# Superexchange as a rigorous lower bound: one C–O σ bond and two unpaired electrons of triplet glycolic acid with its O1–C2 bond stretched to 1.95 Å

Triplet glycolic acid (C₂H₄O₃, SMILES OCC(=O)O, with its heavy atoms numbered from the left), with its O1–C2 bond stretched from 1.36 to 1.95 Å. We keep 4 electrons in 4 atom-centred combinations of ROHF/6-31G orbitals of the triplet, and freeze the other 36. They are 1 = p(O1→C2), 2 = sp(C2→O1), 3 = sp(C3), 4 = p(O4). Only the Coulomb integrals (pp|qq) are kept, and the mean field of the others is included in h.

H = Σ h_pq E_pq + ½ Σ (pq|rs) (E_pq E_rs − δ_qr E_ps), where E_pq = a†_p↑ a_q↑ + a†_p↓ a_q↓. It is defined by these rounded integrals, in units of 5 millihartree, with h_pq = h_qp and (pq|rs) = (qp|rs) = (rs|pq). Any others are zero.
h11 = −278, h22 = −256, h33 = −234, h44 = −277, h12 = −34, h13 = −1, h14 = 2, h23 = 14, h24 = 5, h34 = 6
(11|11) = 163, (11|22) = 72, (11|33) = 35, (11|44) = 32, (22|22) = 135, (22|33) = 53, (22|44) = 46, (33|33) = 115, (33|44) = 72, (44|44) = 148

Proved bounds are rounded outwards, and the gaps between them come from the printed numbers. Means, estimates and other approximate numbers below are rounded one at a time, so a list of them can miss its exact total in the last digit, and one that shows as zero may just be small. The bounds and gains that are used to compare choices come from unrounded coefficients, so a proof with rounded ones can differ from them. Choices that are combined are tuned again together, so their gains do not simply add.

The aim is to bound the lowest energy E of 4 electrons from below, starting from the limit of weak hopping. Write n_p = E_pp, T_pq = E_pq + E_qp and S_p for the spin in orbital p, with numbers in place of subscripts, as in T12.

## Charges, spins and hops

H = D − 34 T12 − T13 + 2 T14 + 14 T23 + 5 T24 + 6 T34,
where D depends only on the occupations. It is Σ h_pp n_p, plus (pp|pp) for each doubly occupied orbital, plus (pp|qq) n_p n_q for each p < q.

Writing the occupations of orbitals 1 to 4 in a row, D is lowest for 1111, where it is −735. If the hops t T_pq between two singly occupied orbitals lead to occupations that are higher by Δ and Δ′, second-order perturbation theory lowers their singlet by J ≈ 2t²/Δ + 2t²/Δ′. That is Anderson's superexchange, which is an estimate and not a bound.

| hop | t | rise in D | estimated J |
| --- | --- | --- | --- |
| T12 | −34 | 37 (to 2011), 117 (to 0211) | 82.25 |
| T13 | −1 | 63 (to 2101), 145 (to 0121) | 0.05 |
| T14 | 2 | 119 (to 2110), 128 (to 0112) | 0.13 |
| T23 | 14 | 71 (to 1201), 73 (to 1021) | 10.89 |
| T24 | 5 | 131 (to 1210), 60 (to 1012) | 1.22 |
| T34 | 6 | 96 (to 1120), 23 (to 1102) | 3.88 |

## A trial state

H is small enough to diagonalize numerically, so we use the ground state to choose the total spin and up to six ways to pair the spins. Start from a spin state Φ with the occupations 1111, creating the electrons in the order of their orbitals. A bracket [pq] means that the spins of p and q are ↑↓ − ↓↑. Then mix in the hops, with amplitudes that are tuned between 0 and twice the estimate −t/Δ, and rounded:
Φ = 10[12][34] − [13][24]
X = 0.54 E12 + 0.27 E21 + 0.03 E13 − 0.01 E14 − 0.03 E41 − 0.19 E23 − 0.16 E32 − 0.03 E24 − 0.1 E42 − 0.07 E34 − 0.23 E43
ψ = (1 + X + X²/2) Φ
Summing exactly over its determinants gives, for the main couplings and hops,
⟨S1·S2⟩ ≈ −0.51, ⟨S2·S3⟩ ≈ −0.05
⟨T12⟩ ≈ 1.70, ⟨T23⟩ ≈ −0.35
The hops contribute −68.35 to its energy and the rest of H −715.50, both rounded up, so E ≤ −783.85.

## Completing the square on each hop

When orbitals p and q hold two electrons, T_pq connects only their singlet |s⟩ to |20⟩ and |02⟩, each with the amplitude √2. For any α, α′ > 0 take the vectors x = α|20⟩ + √2 t|s⟩ and y = α′|02⟩ + √2 t|s⟩. The nonnegative operator xx†/α + yy†/α′ is then that part of t T_pq, plus α|20⟩⟨20| + α′|02⟩⟨02| + J|s⟩⟨s|. When they hold one or three electrons, T_pq has the eigenvalues ±1, so t T_pq + |t| ≥ 0. Altogether,
t T_pq ≥ −F(n_p, n_q) − J |s⟩⟨s|, with J = 2t²/α + 2t²/α′,
where F(2, 0) = α, F(0, 2) = α′, F = |t| when n_p + n_q is odd, and F = 0 otherwise. On singly occupied orbitals |s⟩⟨s| = ¼ − S_p·S_q.

A larger α gives a smaller J, but it is taken from the energy of the ionic occupations, which mustn't sink below the rest. So α can be about Δ, less |t| for each other hop that the transfer leaves with an odd number of electrons, plus the spin energy that the transfer destroys. Occupations with two transfers limit the sum of two α, and at a fixed sum, Σ t²/α is least with each α in proportion to |t|. These values were tuned numerically, and each J is rounded up. To allow for rounding, the tuning for a proof keeps 1.5 millihartree to spare on all the occupations but those of Φ.

| hop | Σ of the sizes of the other hops at its ends | α | α′ | J |
| --- | --- | --- | --- | --- |
| T12 | 22 | 70 | 145 | 48.98 |
| T13 | 56 | 6.8 | 13 | 0.45 |
| T14 | 46 | 8.7 | 4.7 | 2.63 |
| T23 | 46 | 33 | 61 | 18.31 |
| T24 | 56 | 69 | 34 | 2.2 |
| T34 | 22 | 50 | 14 | 6.59 |

Now H is at least D − Σ F plus spin terms. These are −J/4 for each hop whose orbitals are both singly occupied, and the Heisenberg model
48.98 S1·S2 + 0.45 S1·S3 + 2.63 S1·S4 + 18.31 S2·S3 + 2.2 S2·S4 + 6.59 S3·S4

## Bounding the spins

Each S_p·S_q lies between −¾ and ¼, which gives about −59.37. But a spin can't satisfy all its couplings at once, so split the model into clusters and bound each whole. Three spins with the couplings a, b and c have their lowest doublet at −(a + b + c)/4 − ½ √(a² + b² + c² − ab − bc − ca), because adding (a + b + c)/4 leaves an operator whose square is constant on doublets. The formula for three spins also gives the lowest singlet of four spins, with a, b, c = J12 + J34, J13 + J24, J14 + J23 in terms of their couplings. Every level of four spins that isn't a singlet appears among the four states with one spin down.

- 48.98 S1·S2 + 0.45 S1·S3 + 2.63 S1·S4 + 18.31 S2·S3 + 2.2 S2·S4 + 6.59 S3·S4 has a, b, c = 55.57, 2.65, 20.94, so the lowest singlet is near −43.07, the lowest state with one spin down near −36.58 and the state with all spins up near 19.79. It is at least −43.07.

With −J/4 for each hop between lone spins, summed and rounded down, the spin terms in 1111 are at least −43.07 − 19.79 = −62.86.

## Checking the occupations

An empty or doubly occupied orbital has no spin, so it drops out of its clusters, and what is left of each is bounded in the same way, rounding down. What remains is a classical problem: to find the lowest total among the 19 ways to occupy the orbitals. The closest contenders are these.

| occupations | D − D(1111) | Σ F | spin terms, at least | total |
| --- | --- | --- | --- | --- |
| 1111 | 0 | 0 | −62.86 | −62.86 |
| 1102 | 23 | 36 | −48.99 | −61.99 |
| 2011 | 37 | 92 | −6.6 | −61.6 |
| 2002 | 64 | 124.8 | 0 | −60.8 |
| 0211 | 117 | 167 | −6.6 | −56.6 |
| 2020 | 129 | 189.7 | 0 | −60.7 |
| 0202 | 136 | 196.7 | 0 | −60.7 |
| 0220 | 217 | 277 | 0 | −60 |

The other 11 have totals of at least −36.64. Hence E ≥ −735 − 62.86 = −797.86.

The lower bound is at most 14.01 below the upper bound. Evaluating each nonnegative part in ψ shows where that slack lies.

| part | slack |
| --- | --- |
| the squares for T12 | 1.04 |
| the squares for T23 | 4.40 |
| the squares for the weaker hops | 6.11 |
| the bounds on the spin terms | 0.22 |
| occupations whose total isn't the lowest | 2.24 |

## Letting α depend on the other orbitals

A transfer can cost much less once other electrons have moved, and a single α has to respect the cheapest case. The least rise in D for each of the main hops between lone spins, first from 1111 and then from any occupations with one electron at each of its ends, is: T12, 37 and 33; T13, 63 and 4; T14, 119 and 56; T23, 71 and 8; T24, 60 and 1; T34, 23 and 19.

The other orbitals' occupations commute with T_pq, so its squares may depend on them. When they differ from those in 1111, use other values β and β′ in place of α and α′. The singlet then costs 2t²/β + 2t²/β′, and any excess over J, rounded up, becomes F(1, 1).

With everything optimized again and nothing rounded, the bound would be about −797.15 without any β. From there, using β for one hop would gain (computed, not proved): T12, 1.01; T13, 0.04; T14, 0.86; T23, 2.03; T24, 0.08; T34, 0.39. Doing it for all of these would gain 2.16. A hop can help with others though not alone, so start from all of them, and leave out each in turn, smallest gain first, if nine tenths of that total remains. Do it for T23.

| hop | α | α′ | J | β, β′ and F(1, 1) |
| --- | --- | --- | --- | --- |
| T12 | 67 | 147 | 50.24 | none |
| T13 | 7.4 | 7.4 | 0.55 | none |
| T14 | 29 | 29 | 0.56 | none |
| T23 | 84 | 86 | 9.23 | 7.4, 7.6, 95.33 |
| T24 | 37 | 37 | 2.71 | none |
| T34 | 84 | 11 | 7.41 | none |

The clusters become
- 50.24 S1·S2 + 0.55 S1·S3 + 0.56 S1·S4 + 9.23 S2·S3 + 2.71 S2·S4 + 7.41 S3·S4 has a, b, c = 57.65, 3.26, 9.79, so the lowest singlet is near −43.39, the lowest state with one spin down near −36.21 and the state with all spins up near 17.68. It is at least −43.4.

With −J/4 for each hop between lone spins, summed and rounded down, the spin terms in 1111 are at least −43.4 − 17.68 = −61.08.

| occupations | D − D(1111) | Σ F | spin terms, at least | total |
| --- | --- | --- | --- | --- |
| 1111 | 0 | 0 | −61.08 | −61.08 |
| 1102 | 23 | 33 | −50.24 | −60.24 |
| 2011 | 37 | 89 | −7.42 | −59.42 |
| 2002 | 64 | 122.4 | 0 | −58.4 |
| 1201 | 71 | 130 | −0.56 | −59.56 |
| 1021 | 73 | 132 | −0.56 | −59.56 |
| 1120 | 96 | 106 | −50.24 | −60.24 |
| 0211 | 117 | 169 | −7.42 | −59.42 |
| 2110 | 119 | 170.33 | −9.24 | −60.57 |
| 2020 | 129 | 187.6 | 0 | −58.6 |

The other 9 have totals of at least −58.4. Hence E ≥ −735 − 61.08 = −796.08.

The lower bound is at most 12.23 below the upper bound. Evaluating each nonnegative part in ψ shows where that slack lies.

| part | slack |
| --- | --- |
| the squares for T12 | 1.32 |
| the squares for T23 | 2.89 |
| the squares for the weaker hops | 6.74 |
| the bounds on the spin terms | 0.05 |
| occupations whose total isn't the lowest | 1.21 |
| rounding of the total and of the rows above | 0.02 |

## Result

So −796.08 ≤ E ≤ −783.85 is proved for this Hamiltonian. The window is 12.23 wide (about 61 millihartree). Diagonalizing in floating point gives E ≈ −784.28, which isn't part of the proof.

# The same method for one C–O σ bond and two unpaired electrons of triplet glycolic acid with its O1–C2 bond stretched to 2.40 Å

Triplet glycolic acid (C₂H₄O₃, SMILES OCC(=O)O, with its heavy atoms numbered from the left), with its O1–C2 bond stretched from 1.36 to 2.40 Å. We keep 4 electrons in 4 atom-centred combinations of ROHF/6-31G orbitals of the triplet, and freeze the other 36. They are 1 = p(O1→C2), 2 = sp(C2→O1), 3 = sp(C3), 4 = p(O4). Only the Coulomb integrals (pp|qq) are kept, and the mean field of the others is included in h.

H = Σ h_pq E_pq + ½ Σ (pq|rs) (E_pq E_rs − δ_qr E_ps), where E_pq = a†_p↑ a_q↑ + a†_p↓ a_q↓. It is defined by these rounded integrals, in units of 5 millihartree, with h_pq = h_qp and (pq|rs) = (qp|rs) = (rs|pq). Any others are zero.
h11 = −246, h22 = −235, h33 = −230, h44 = −274, h12 = −19, h13 = −2, h14 = 2, h23 = 14, h24 = 4, h34 = 4
(11|11) = 148, (11|22) = 57, (11|33) = 32, (11|44) = 29, (22|22) = 127, (22|33) = 54, (22|44) = 46, (33|33) = 114, (33|44) = 73, (44|44) = 148

The aim is to bound the lowest energy E of 4 electrons from below, starting from the limit of weak hopping.

## Charges, spins and hops

H = D − 19 T12 − 2 T13 + 2 T14 + 14 T23 + 4 T24 + 4 T34,
where D depends only on the occupations. It is Σ h_pp n_p, plus (pp|pp) for each doubly occupied orbital, plus (pp|qq) n_p n_q for each p < q.

Writing the occupations of orbitals 1 to 4 in a row, D is lowest for 1111, where it is −694.

| hop | t | rise in D | estimated J |
| --- | --- | --- | --- |
| T12 | −19 | 41 (to 2011), 120 (to 0211) | 23.63 |
| T13 | −2 | 59 (to 2101), 139 (to 0121) | 0.19 |
| T14 | 2 | 117 (to 2110), 121 (to 0112) | 0.13 |
| T23 | 14 | 66 (to 1201), 67 (to 1021) | 11.79 |
| T24 | 4 | 129 (to 1210), 54 (to 1012) | 0.84 |
| T34 | 4 | 96 (to 1120), 20 (to 1102) | 1.93 |

## A trial state

H is small enough to diagonalize numerically, so we use the ground state to choose the total spin and up to six ways to pair the spins. Start from a spin state Φ with the occupations 1111, creating the electrons in the order of their orbitals. A bracket [pq] means that the spins of p and q are ↑↓ − ↓↑. Then mix in the hops, with amplitudes that are tuned between 0 and twice the estimate −t/Δ, and rounded:
Φ = 5[12][34] − [13][24]
X = 0.37 E12 + 0.16 E21 + 0.07 E13 − 0.02 E14 − 0.02 E41 − 0.21 E23 − 0.18 E32 − 0.03 E24 − 0.12 E42 − 0.05 E34 − 0.18 E43
ψ = (1 + X + X²/2) Φ
Summing exactly over its determinants gives, for the main couplings and hops,
⟨S1·S2⟩ ≈ −0.55, ⟨S2·S3⟩ ≈ −0.14
⟨T12⟩ ≈ 1.39, ⟨T23⟩ ≈ −0.55
The hops contribute −37.307 to its energy and the rest of H −679.643, both rounded up, so E ≤ −716.95.

## Completing the square on each hop

These values were tuned numerically, and each J is rounded up.

| hop | Σ of the sizes of the other hops at its ends | α | α′ | J |
| --- | --- | --- | --- | --- |
| T12 | 22 | 47 | 104 | 22.31 |
| T13 | 39 | 14 | 37 | 0.79 |
| T14 | 29 | 11 | 6.8 | 1.91 |
| T23 | 29 | 47 | 68 | 14.11 |
| T24 | 39 | 74 | 28 | 1.58 |
| T34 | 22 | 36 | 8.5 | 4.66 |

Now H is at least D − Σ F plus spin terms. These are −J/4 for each hop whose orbitals are both singly occupied, and the Heisenberg model
22.31 S1·S2 + 0.79 S1·S3 + 1.91 S1·S4 + 14.11 S2·S3 + 1.58 S2·S4 + 4.66 S3·S4

## Bounding the spins

Each S_p·S_q lies between −¾ and ¼, which gives about −34.02. But a spin can't satisfy all its couplings at once, so split the model into clusters and bound each whole.

- 22.31 S1·S2 + 0.79 S1·S3 + 1.91 S1·S4 + 14.11 S2·S3 + 1.58 S2·S4 + 4.66 S3·S4 has a, b, c = 26.97, 2.37, 16.02, so the lowest singlet is near −22.01, the lowest state with one spin down near −17.63 and the state with all spins up near 11.34. It is at least −22.02.

With −J/4 for each hop between lone spins, summed and rounded down, the spin terms in 1111 are at least −22.02 − 11.34 = −33.36.

## Checking the occupations

What remains is a classical problem: to find the lowest total among the 19 ways to occupy the orbitals. The closest contenders are these.

| occupations | D − D(1111) | Σ F | spin terms, at least | total |
| --- | --- | --- | --- | --- |
| 1111 | 0 | 0 | −33.36 | −33.36 |
| 1102 | 20 | 30.5 | −22.32 | −32.82 |
| 2011 | 41 | 69 | −4.67 | −32.67 |
| 2002 | 66 | 97.5 | 0 | −31.5 |
| 1021 | 67 | 97 | −1.92 | −31.92 |
| 2020 | 132 | 162 | 0 | −30 |
| 0202 | 135 | 166.3 | 0 | −31.3 |
| 0220 | 221 | 251 | 0 | −30 |

The other 11 have totals of at least −13.8. Hence E ≥ −694 − 33.36 = −727.36.

The lower bound is at most 10.41 below the upper bound.

| part | slack |
| --- | --- |
| the squares for T12 | 1.12 |
| the squares for T23 | 2.17 |
| the squares for the weaker hops | 5.03 |
| the bounds on the spin terms | 0.15 |
| occupations whose total isn't the lowest | 1.94 |

## Letting α depend on the other orbitals

The least rise in D for each of the main hops between lone spins, first from 1111 and then from any occupations with one electron at each of its ends, is: T12, 41 and 36; T13, 59 and 12; T14, 117 and 65; T23, 66 and 14; T24, 54 and 7; T34, 20 and 15.

The other orbitals' occupations commute with T_pq, so its squares may depend on them. When they differ from those in 1111, use other values β and β′ in place of α and α′.

With everything optimized again and nothing rounded, the bound would be about −726.91 without any β. From there, using β for one hop would gain (computed, not proved): T12, 1.24; T13, 0.03; T14, 0.67; T23, 1.83; T24, 0.03; T34, 0.31. Doing it for all of these would gain 1.98. A hop can help with others though not alone, so start from all of them, and leave out each in turn, smallest gain first, if nine tenths of that total remains. Do it for T23.

| hop | α | α′ | J | β, β′ and F(1, 1) |
| --- | --- | --- | --- | --- |
| T12 | 45 | 124 | 21.87 | none |
| T13 | 14 | 15 | 1.11 | none |
| T14 | 26 | 26 | 0.62 | none |
| T23 | 67 | 68 | 11.62 | 8.1, 8.8, 81.33 |
| T24 | 30 | 29 | 2.18 | none |
| T34 | 82 | 7.1 | 4.9 | none |

The clusters become
- 21.87 S1·S2 + 1.11 S1·S3 + 0.62 S1·S4 + 11.62 S2·S3 + 2.18 S2·S4 + 4.9 S3·S4 has a, b, c = 26.77, 3.29, 12.24, so the lowest singlet is near −20.84, the lowest state with one spin down near −16.62 and the state with all spins up near 10.58. It is at least −20.84.

With −J/4 for each hop between lone spins, summed and rounded down, the spin terms in 1111 are at least −20.84 − 10.58 = −31.42.

| occupations | D − D(1111) | Σ F | spin terms, at least | total |
| --- | --- | --- | --- | --- |
| 1111 | 0 | 0 | −31.42 | −31.42 |
| 1102 | 20 | 29.1 | −21.88 | −30.98 |
| 2011 | 41 | 67 | −4.91 | −30.91 |
| 1201 | 66 | 96 | −0.63 | −30.63 |
| 1021 | 67 | 97 | −0.63 | −30.63 |
| 1120 | 96 | 104 | −21.88 | −29.88 |
| 2110 | 117 | 136.33 | −11.63 | −30.96 |
| 0211 | 120 | 146 | −4.91 | −30.91 |
| 0202 | 135 | 165.2 | 0 | −30.2 |
| 0220 | 221 | 251 | 0 | −30 |

The other 9 have totals of at least −29.8. Hence E ≥ −694 − 31.42 = −725.42.

The lower bound is at most 8.47 below the upper bound.

| part | slack |
| --- | --- |
| the squares for T12 | 1.07 |
| the squares for T23 | 1.73 |
| the squares for the weaker hops | 5.02 |
| the bounds on the spin terms | 0.01 |
| occupations whose total isn't the lowest | 0.63 |
| rounding of the total and of the rows above | 0.01 |

## Result

So −725.42 ≤ E ≤ −716.95 is proved for this Hamiltonian. The window is 8.47 wide (about 42 millihartree). Diagonalizing in floating point gives E ≈ −717.05, which isn't part of the proof.

# The same method for 6 electrons in 5 orbitals of vinyl chloride with its C2–H6 bond stretched to 2.00 Å

Vinyl chloride (C₂H₃Cl, SMILES C=CCl, with its heavy atoms numbered from the left), with its C2–H6 bond stretched from 1.08 to 2.00 Å. Bond lengths in Å: C1–C2 1.32. We keep 6 electrons in 5 atom-centred combinations of RHF/6-31G orbitals, and freeze the other 26. They are 1 = sp(C2→H6), 2 = s(H6), 3 = p(Cl), 4 = p(C1), 5 = p(C2). Only the Coulomb integrals (pp|qq) and the larger exchange integrals (pq|pq) are kept, and the mean field of the others is included in h.

H = Σ h_pq E_pq + ½ Σ (pq|rs) (E_pq E_rs − δ_qr E_ps), where E_pq = a†_p↑ a_q↑ + a†_p↓ a_q↓. It is defined by these rounded integrals, in units of 10 millihartree, with h_pq = h_qp and (pq|rs) = (qp|rs) = (rs|pq). Any others are zero.
h11 = −222, h22 = −158, h33 = −190, h44 = −160, h55 = −214, h12 = −12, h34 = 1, h35 = −9, h45 = −15
(11|11) = 68, (11|22) = 32, (11|33) = 26, (11|44) = 30, (11|55) = 56, (22|22) = 64, (22|33) = 17, (22|44) = 18, (22|55) = 26, (33|33) = 54, (33|44) = 18, (33|55) = 27, (44|44) = 61, (44|55) = 33, (55|55) = 63
(15|15) = 6

The aim is to bound the lowest energy E of 6 electrons from below, starting from the limit of weak hopping.

## Charges, spins and hops

An exchange integral K = (pq|pq) contributes −2K S_p·S_q − ½ K n_p n_q, and also moves a pair between the occupations (n_p, n_q) = (2, 0) and (0, 2) with the amplitude K. Adding K to the energy of each of those two makes that pair hopping a square. Dropping these squares leaves
H ≥ D − 12 T12 + T34 − 9 T35 − 15 T45 − 12 S1·S5,
where D depends only on the occupations. It is Σ h_pp n_p, plus (pp|pp) for each doubly occupied orbital, plus ((pp|qq) − ½ K) n_p n_q for each p < q, less K where they hold (2, 0) or (0, 2).

Writing the occupations of orbitals 1 to 5 in a row, D is lowest for 11211, where it is −712.

| hop | t | rise in D | estimated J |
| --- | --- | --- | --- |
| T12 | −12 | 29 (to 20211), 39 (to 02211) | 17.32 |
| T34 | 1 | 48 (to 11121) | none |
| T35 | −9 | 36 (to 11112) | none |
| T45 | −15 | 33 (to 11220), 25 (to 11202) | 31.64 |

## A trial state

H is small enough to diagonalize numerically, so we use the ground state to choose the total spin and up to six ways to pair the spins. Start from a spin state Φ with the occupations 11211, creating the electrons in the order of their orbitals. A bracket [pq] means that the spins of p and q are ↑↓ − ↓↑. Then mix in the hops, with amplitudes that are tuned between 0 and twice the estimate −t/Δ, and rounded:
Φ = 10[12][45] + 3[14][25]
X = 0.33 E12 + 0.28 E21 − 0.04 E43 + 0.23 E53 + 0.36 E45 + 0.4 E54
ψ = (1 + X + X²/2) Φ
Summing exactly over its determinants gives, for the main couplings and hops,
⟨S1·S2⟩ ≈ −0.60, ⟨S1·S5⟩ ≈ 0.07, ⟨S4·S5⟩ ≈ −0.54
⟨T12⟩ ≈ 1.47, ⟨T35⟩ ≈ 0.34, ⟨T45⟩ ≈ 1.63
The hops contribute −45.5036 to its energy and the rest of H −699.3064, both rounded up, so E ≤ −744.81.

## Completing the square on each hop

These values were tuned numerically, and each J is rounded up.

| hop | Σ of the sizes of the other hops at its ends | α | α′ | J |
| --- | --- | --- | --- | --- |
| T12 | 0 | 33 | 34 | 17.2 |
| T34 | 24 | 0.86 | 22 | 2.42 |
| T35 | 16 | 4.1 | 120 | 40.87 |
| T45 | 10 | 42 | 46 | 20.5 |

A hop that has an odd number of electrons in 11211 itself would lose a whole |t| there. But its two values of F need only have a product of at least t², so move most of the cost to the other side:
T34: F(1, 2) = 14 and F(2, 1) = 0.08
T35: F(1, 2) = 38 and F(2, 1) = 2.14

Now H is at least D − Σ F plus spin terms. These are −J/4 for each hop whose orbitals are both singly occupied, and the Heisenberg model
17.2 S1·S2 − 12 S1·S5 + 2.42 S3·S4 + 40.87 S3·S5 + 20.5 S4·S5

## Bounding the spins

In 11211 only orbitals 1, 2, 4 and 5 have spins, so concentrate on the couplings among those, and bound each of the others by itself. Each S_p·S_q lies between −¾ and ¼, which gives about −31.28. But a spin can't satisfy all its couplings at once, so split the model into clusters and bound each whole.

- 17.2 S1·S2 − 12 S1·S5 + 20.5 S4·S5 has a, b, c = 37.7, 0, −12, so the lowest singlet is near −28.88, the lowest state with one spin down near −12.96 and the state with all spins up near 6.43. It is at least −28.89.

With −J/4 for each hop between lone spins, summed and rounded down, the spin terms in 11211 are at least −28.89 − 9.43 = −38.32.

## Checking the occupations

What remains is a classical problem: to find the lowest total among the 45 ways to occupy the orbitals. The closest contenders are these.

| occupations | D − D(11211) | Σ F | spin terms, at least | total |
| --- | --- | --- | --- | --- |
| 11211 | 0 | 2.22 | −38.32 | −40.54 |
| 11202 | 25 | 46.86 | −17.2 | −39.06 |
| 21111 | 35 | 12 | −63.81 | −40.81 |
| 20220 | 41 | 79.1 | 0 | −38.1 |
| 02202 | 43 | 80.86 | 0 | −37.86 |
| 11121 | 48 | 29 | −59.2 | −40.2 |
| 02112 | 51 | 87 | −2.43 | −38.43 |
| 02022 | 138 | 176 | 0 | −38 |

The other 37 have totals of at least −36.63. Hence E ≥ −712 − 40.81 = −752.81.

The lower bound is at most 8.00 below the upper bound.

| part | slack |
| --- | --- |
| the squares for T12 | 2.09 |
| the squares for T34 | 0.03 |
| the squares for T35 | 0.17 |
| the squares for T45 | 0.99 |
| the squares for pair hopping | 0.20 |
| the bounds on the spin terms | 0.07 |
| occupations whose total isn't the lowest | 4.46 |
| rounding of the total and of the rows above | −0.01 |

## Letting α depend on the other orbitals

The least rise in D for each of the main hops between lone spins, first from 11211 and then from any occupations with one electron at each of its ends, is: T12, 29 and 8; T45, 25 and 4.

The other orbitals' occupations commute with T_pq, so its squares may depend on them. When they differ from those in 11211, use other values β and β′ in place of α and α′.

With everything optimized again and nothing rounded, the bound would be about −751.69 without any β. From there, using β for one hop would gain (computed, not proved): T12, 3.50; T45, 2.94. Doing it for all of these would gain 3.85. A hop can help with others though not alone, so start from all of them, and leave out each in turn, smallest gain first, if nine tenths of that total remains. Do it for T12.

| hop | α | α′ | J | β, β′ and F(1, 1) |
| --- | --- | --- | --- | --- |
| T12 | 41 | 51 | 12.68 | 26, 36, 6.4 |
| T34 | 0.86 | 23 | 2.42 | none |
| T35 | 4.6 | 114 | 36.64 | none |
| T45 | 45 | 41 | 20.98 | none |

T34: F(1, 2) = 13 and F(2, 1) = 0.08
T35: F(1, 2) = 33 and F(2, 1) = 2.46

The clusters become
- 12.68 S1·S2 − 12 S1·S5 + 20.98 S4·S5 has a, b, c = 33.66, 0, −12, so the lowest singlet is near −25.91, the lowest state with one spin down near −13.87 and the state with all spins up near 5.42. It is at least −25.92.

With −J/4 for each hop between lone spins, summed and rounded down, the spin terms in 11211 are at least −25.92 − 8.42 = −34.34.

| occupations | D − D(11211) | Σ F | spin terms, at least | total |
| --- | --- | --- | --- | --- |
| 11211 | 0 | 2.54 | −34.34 | −36.88 |
| 11202 | 25 | 48.26 | −12.68 | −35.94 |
| 20211 | 29 | 43.54 | −20.99 | −35.53 |
| 11220 | 33 | 56 | −12.68 | −35.68 |
| 21111 | 35 | 12 | −60.05 | −37.05 |
| 02211 | 39 | 53.54 | −20.99 | −35.53 |
| 02202 | 43 | 77.86 | 0 | −34.86 |
| 11121 | 48 | 34.4 | −50.67 | −37.07 |
| 02112 | 51 | 84 | −2.43 | −35.43 |
| 02022 | 138 | 173 | 0 | −35 |

The other 35 have totals of at least −34.6. Hence E ≥ −712 − 37.07 = −749.07.

The lower bound is at most 4.26 below the upper bound.

| part | slack |
| --- | --- |
| the squares for T12 | 0.69 |
| the squares for T34 | 0.02 |
| the squares for T35 | 0.30 |
| the squares for T45 | 1.01 |
| the squares for pair hopping | 0.20 |
| the bounds on the spin terms | 0.04 |
| occupations whose total isn't the lowest | 1.99 |
| rounding of the total and of the rows above | 0.01 |

## Result

So −749.07 ≤ E ≤ −744.81 is proved for this Hamiltonian. The window is 4.26 wide (about 43 millihartree). Diagonalizing in floating point gives E ≈ −746.01, which isn't part of the proof.